At which order in the interaction does each density-matrix bound fail? Acetaldehyde oxide (CH₃CHOO), (4e, 4o)

The model geometry is Cs, with these bond lengths in Å: C1–C2 1.47; C2–O1 1.26; O1–O2 1.32; C1–H1, C1–H2 1.10; C1–H3 1.09; C2–H4 1.09. Angles: O1–C2–C1 120°, O2–O1–C2 118°, H4–C2–C1 126°, H3–C1–C2 112°, H1–C1–C2 109°. Dihedrals: H1–C1–C2–O1 57°, O2–O1–C2–C1 0°, O1–C2–C1–H3 180°, H4–C2–C1–H3 0°. H is the Coulomb Hamiltonian of 4 electrons in the 4 active orbitals of a ¹A′ CASSCF/cc-pVDZ solution, with 14 inner orbitals (12 a′, 2 a″) kept full. The orbitals listed are the canonical Hartree–Fock orbitals of this H. This finite model is defined by its integrals in double precision, and its lower bounds say nothing about the continuum.

Orbitals (Cs labels; main atomic weights):
1 (a′): σ(O1–O2); O1 2p 48%, O2 2p 40%
2 (a″): π(C2–O1); O1 2p 67%, C2 2p 30%
3 (a″): π*(C2–O1); C2 2p 58%, O1 2p 26%
4 (a′): σ*(O1–O2); O2 2p 55%, O1 2p 24%

The determinant Φ with occupations |2200⟩ lies at −227.6194 hartree. E is H's lowest singlet eigenvalue, in millihartree (mEh) from there, and −E will be called the correlation energy. Now let F be Φ's Fock operator and H(λ) = F + λ(H − F), with integrals again in double precision. E(λ) is its lowest singlet eigenvalue minus ⟨Φ|H(λ)|Φ⟩. How do the lower bounds on E(λ)/λ² depend on λ?

Energy bounds are rounded outwards (lower ones down, upper ones up). The gaps and percentages that follow come from the printed numbers, and are rounded up where marked ≤.

⟨H⟩ is linear in the one- and two-electron density matrices (the moments), so its minimum under conditions that every state obeys is a lower bound, here certified in interval arithmetic. The minimizing moments are called the optimum. With annihilators a, occupations n = a†a and their total N, ⟨B†B⟩ ≥ 0 for any linear combination B of monomials aa (D), a†a† (Q) or a†a (G). For aaa (T1) or a†aa (T2), the three-electron terms cancel in ⟨B†B + BB†⟩ ≥ 0. The moments are spin-invariant, and obey the sum rules ⟨X(N − 4)⟩ = ⟨XS_z⟩ = 0 for X = 1 or a†a.

The orbital energies are −756, −580, 245, 641 mEh. As λ → 0, E/λ² tends to the MP2 energy. In it, moving electrons i,j → a,b gives −c(x² + y² − xy)/Δ, with the repulsion integrals x = (i,a|j,b) and y = (i,b|j,a), the rise Δ in orbital energies, and c = 1, 2 or 4 orderings of the indices. The largest terms are:
2,2 → 3,3: (2,3|2,3) = 180, so −180²/1650 = −19.6
1,1 → 4,4: (1,4|1,4) = 229, so −229²/2794 = −18.8
1,2 → 3,4: (1,3|2,4) = −16 and (1,4|2,3) = −94, so −4×(16² + 94² − 16×94)/2222 = −13.7
From unrounded integrals, all terms add up to −52.28 (uncertified).

Bounds on E/λ², from above by the numerically exact full-CI state Ψ, with each gap as a share of that correlation energy. Pauli caps each spin orbital at one electron, and – was not solved.
λ | weight of Φ | upper | D+Pauli | DQ | DG | DQG | DQG+T1 | DQG+T1+T2
1/32 | 0.99998 | −52.6952 | −8140 (15347%) | −135.3 (157%) | −54.377 (3.2%) | −53.474 (1.5%) | −52.6957 (0.00095%) | –
1/16 | 0.99990 | −53.1149 | −4115 (7647%) | −136.7 (157%) | −54.824 (3.2%) | −53.917 (1.5%) | −53.1165 (0.0030%) | –
1/8 | 0.9996 | −53.9783 | −2105 (3800%) | −139.6 (159%) | −55.746 (3.3%) | −54.831 (1.6%) | −53.9843 (0.011%) | −53.9784 (≤ 0.00019%)
1/4 | 0.9982 | −55.8098 | −1102 (1875%) | −145.6 (161%) | −57.717 (3.4%) | −56.792 (1.8%) | −55.8347 (0.045%) | −55.8100 (≤ 0.00036%)
1/2 | 0.9917 | −59.9757 | −608 (914%) | −159.1 (165%) | −62.29 (3.9%) | −61.325 (2.2%) | −60.0822 (0.18%) | −59.9850 (0.016%)
1 | 0.951 | −71.4037 | −380 (432%) | −191.9 (169%) | −75.10 (5.2%) | −74.04 (3.7%) | −71.840 (0.61%) | −71.5395 (0.19%)
2 | 0.467 | −126.9570 | −336 (165%) | −318.2 (151%) | −129.71 (2.2%) | −129.31 (1.9%) | −127.218 (0.21%) | −127.0228 (0.052%)
−1/2 | 0.9951 | −46.5563 | −548 (1077%) | −115.1 (147%) | −47.991 (3.1%) | −47.245 (1.5%) | −46.6289 (0.16%) | −46.5568 (0.0011%)
−1 | 0.984 | −42.0381 | −330 (685%) | −100.6 (139%) | −43.453 (3.4%) | −42.818 (1.9%) | −42.268 (0.55%) | −42.0414 (0.0079%)
seconds at λ = 1 | – | – | 0.01 | 0.01 | 0.02 | 0.03 | 0.04 | 0.07

If a gap in E goes as λᵖ, then doubling λ multiplies the gap in E/λ² by 2ᵖ⁻².
conditions | λ | p
D+Pauli | 1/32 to 1/16 | 2 + log₂(4061.8851/8087.3048) = 1.0
DQ | 1/32 to 1/16 | 2 + log₂(83.5851/82.6048) = 2.0
DG | 1/32 to 1/16 | 2 + log₂(1.7091/1.6818) = 2.0
DQG | 1/32 to 1/16 | 2 + log₂(0.8021/0.7788) = 2.0
DQG+T1 | 1/16 to 1/8 | 2 + log₂(0.0060/0.0016) = 3.9
DQG+T1+T2 | 1/2 to 1 | 2 + log₂(0.1358/0.0093) = 5.9
To judge by these couplings: D+Pauli fails already at first order; DQ, DG and DQG get the second-order (MP2) term wrong; DQG+T1 and DQG+T1+T2 have errors that fall much faster than λ².

An eigenvalue is the least value of a condition's mean square over B with coefficients of norm 1. These are uncertified, like the moments below (– if above −10⁻⁵).
λ | 1/8 | 1/4 | 1/2 | 1 | 2 | −1/2 | −1
G at the DQ optimum | −0.0039 | −0.017 | −0.076 | −0.33 | −1.0 | −0.040 | −0.11
T1 at the DQG optimum | −0.00003 | −0.00015 | −0.00074 | −0.0035 | −0.036 | −0.00039 | −0.0011
T2 at the DQG optimum | −0.00006 | −0.00027 | −0.0013 | −0.0064 | −0.061 | −0.00069 | −0.0019

At λ = 1/4, the DQ optimum violates G, for example on orbitals 1 [σ(O1–O2)], 2 [π(C2–O1)], 3 [π*(C2–O1)] and 4 [σ*(O1–O2)]. Take B₁ = a†₄↓a₁↓, B₂ = a†₃↑a₂↑ and B₃ = a†₁↑a₄↑.
rounded mean of | Ψ | DQ
B₁†B₁ = n₁↓(1−n₄↓) = n₁↓ − n₁↓n₄↓ | 0.9993 | 0.9978
B₂†B₂ = n₂↑(1−n₃↑) = n₂↑ − n₂↑n₃↑ | 0.9989 | 0.9978
B₃†B₃ = (1−n₁↑)n₄↑ = n₄↑ − n₁↑n₄↑ | 0.0007 | 0.0022
B₁†B₂ = a†₁↓a₄↓a†₃↑a₂↑ = −a†₁↓a†₃↑a₄↓a₂↑ | −0.0004 | 0.0000
B₁†B₃ = a†₁↓a₄↓a†₁↑a₄↑ = a†₁↑a†₁↓a₄↓a₄↑ | −0.0221 | −0.0532
B₂†B₃ = a†₂↑a₃↑a†₁↑a₄↑ = −a†₁↑a†₂↑a₄↑a₃↑ | 0.0086 | 0.0471
For B = B₁ − B₂ + 14B₃, the last column gives ⟨B†B⟩ = 0.9978 + 0.9978 + 196×0.0022 − 2×0.0000 − 28×0.0532 − 28×0.0471 = −0.3816, against 1.2766 in Ψ.

At λ = 1/4, the DQG optimum violates T1, for example on orbitals 1 [σ(O1–O2)], 2 [π(C2–O1)], 3 [π*(C2–O1)] and 4 [σ*(O1–O2)]. Take B₁ = a₄↑a₃↑a₂↓ and B₂ = a₄↓a₄↑a₁↑ (braces are anticommutators).
rounded mean of | Ψ | DQG
{B₁†, B₁} = n₂↓n₃↑n₄↑ + (1−n₂↓)(1−n₃↑)(1−n₄↑) = 1 − n₂↓ − n₃↑ − n₄↑ + n₂↓n₃↑ + n₂↓n₄↑ + n₃↑n₄↑ | 0.00015 | 0.00014
{B₂†, B₂} = n₁↑n₄↑n₄↓ + (1−n₁↑)(1−n₄↑)(1−n₄↓) | 0.00001 | 0.00000
{B₁†, B₂} = −[n₄↑ + (1−n₄↑)]a†₂↓a†₃↑a₄↓a₁↑ = −a†₂↓a†₃↑a₄↓a₁↑ | 0.00004 | 0.00015
For B = B₁ − B₂, the last column gives ⟨B†B + BB†⟩ = 0.00014 + 0.00000 − 2×0.00015 = −0.00016, against 0.00008 in Ψ.

At λ = 1/4, the DQG optimum violates T2, for example on orbitals 1 [σ(O1–O2)], 2 [π(C2–O1)], 3 [π*(C2–O1)] and 4 [σ*(O1–O2)]. Take B₁ = a†₃↓a₃↑a₁↓ and B₂ = a†₄↑a₃↑a₂↑.
rounded mean of | Ψ | DQG
{B₁†, B₁} = n₁↓n₃↑(1−n₃↓) + (1−n₁↓)(1−n₃↑)n₃↓ = n₃↓ + n₁↓n₃↑ − n₁↓n₃↓ − n₃↑n₃↓ | 0.00016 | 0.00014
{B₂†, B₂} = n₂↑n₃↑(1−n₄↑) + (1−n₂↑)(1−n₃↑)n₄↑ | 0.00002 | 0.00000
{B₁†, B₂} = −[n₃↑ + (1−n₃↑)]a†₁↓a†₄↑a₃↓a₂↑ = −a†₁↓a†₄↑a₃↓a₂↑ | 0.00004 | 0.00015
In the last column B₂ has a mean square of about zero, which by Cauchy–Schwarz leaves no room for such a cross term. For B = B₁ − B₂, ⟨B†B + BB†⟩ = 0.00014 + 0.00000 − 2×0.00015 = −0.00016, against 0.00010 in Ψ.

At λ = 2, the DQ optimum violates G, for example on orbitals 1 [σ(O1–O2)], 2 [π(C2–O1)], 3 [π*(C2–O1)] and 4 [σ*(O1–O2)]. Take B₁ = a†₂↑a₁↑ and B₂ = a†₃↓a₄↓.
rounded mean of | Ψ | DQ
B₁†B₁ = n₁↑(1−n₂↑) = n₁↑ − n₁↑n₂↑ | 0.317 | 0.001
B₂†B₂ = (1−n₃↓)n₄↓ = n₄↓ − n₃↓n₄↓ | 0.141 | 0.001
B₁†B₂ = a†₁↑a₂↑a†₃↓a₄↓ = a†₁↑a†₃↓a₄↓a₂↑ | 0.159 | 0.748
In the last column the cross term's size exceeds the Cauchy–Schwarz limit √(0.001×0.001) = 0.001. For B = B₁ − B₂, ⟨B†B⟩ = 0.001 + 0.001 − 2×0.748 = −1.494, against 0.140 in Ψ.

At λ = −1, the DG optimum violates Q, for example on orbitals 1 [σ(O1–O2)], 2 [π(C2–O1)] and 3 [π*(C2–O1)]. Take B₁ = a†₃↑a†₃↓, B₂ = a†₂↑a†₂↓ and B₃ = a†₁↑a†₁↓.
rounded mean of | Ψ | DG
B₁†B₁ = (1−n₃↑)(1−n₃↓) = 1 − n₃↑ − n₃↓ + n₃↑n₃↓ | 0.9882 | 0.9882
B₂†B₂ = (1−n₂↑)(1−n₂↓) = 1 − n₂↑ − n₂↓ + n₂↑n₂↓ | 0.0065 | 0.0065
B₃†B₃ = (1−n₁↑)(1−n₁↓) = 1 − n₁↑ − n₁↓ + n₁↑n₁↓ | 0.0041 | 0.0041
B₁†B₂ = a₃↓a₃↑a†₂↑a†₂↓ = a†₂↑a†₂↓a₃↓a₃↑ | 0.0799 | 0.0822
B₁†B₃ = a₃↓a₃↑a†₁↑a†₁↓ = a†₁↑a†₁↓a₃↓a₃↑ | 0.0071 | 0.0197
B₂†B₃ = a₂↓a₂↑a†₁↑a†₁↓ = a†₁↑a†₁↓a₂↓a₂↑ | 0.0009 | −0.0006
For B = B₁ − 9B₂ − 4B₃, the last column gives ⟨B†B⟩ = 0.9882 + 81×0.0065 + 16×0.0041 − 18×0.0822 − 8×0.0197 − 72×0.0006 = −0.1001, against 0.1501 in Ψ.

The DQ gap is 33 times the DG gap with repulsion (λ = 1), and 41 times it with attraction (λ = −1).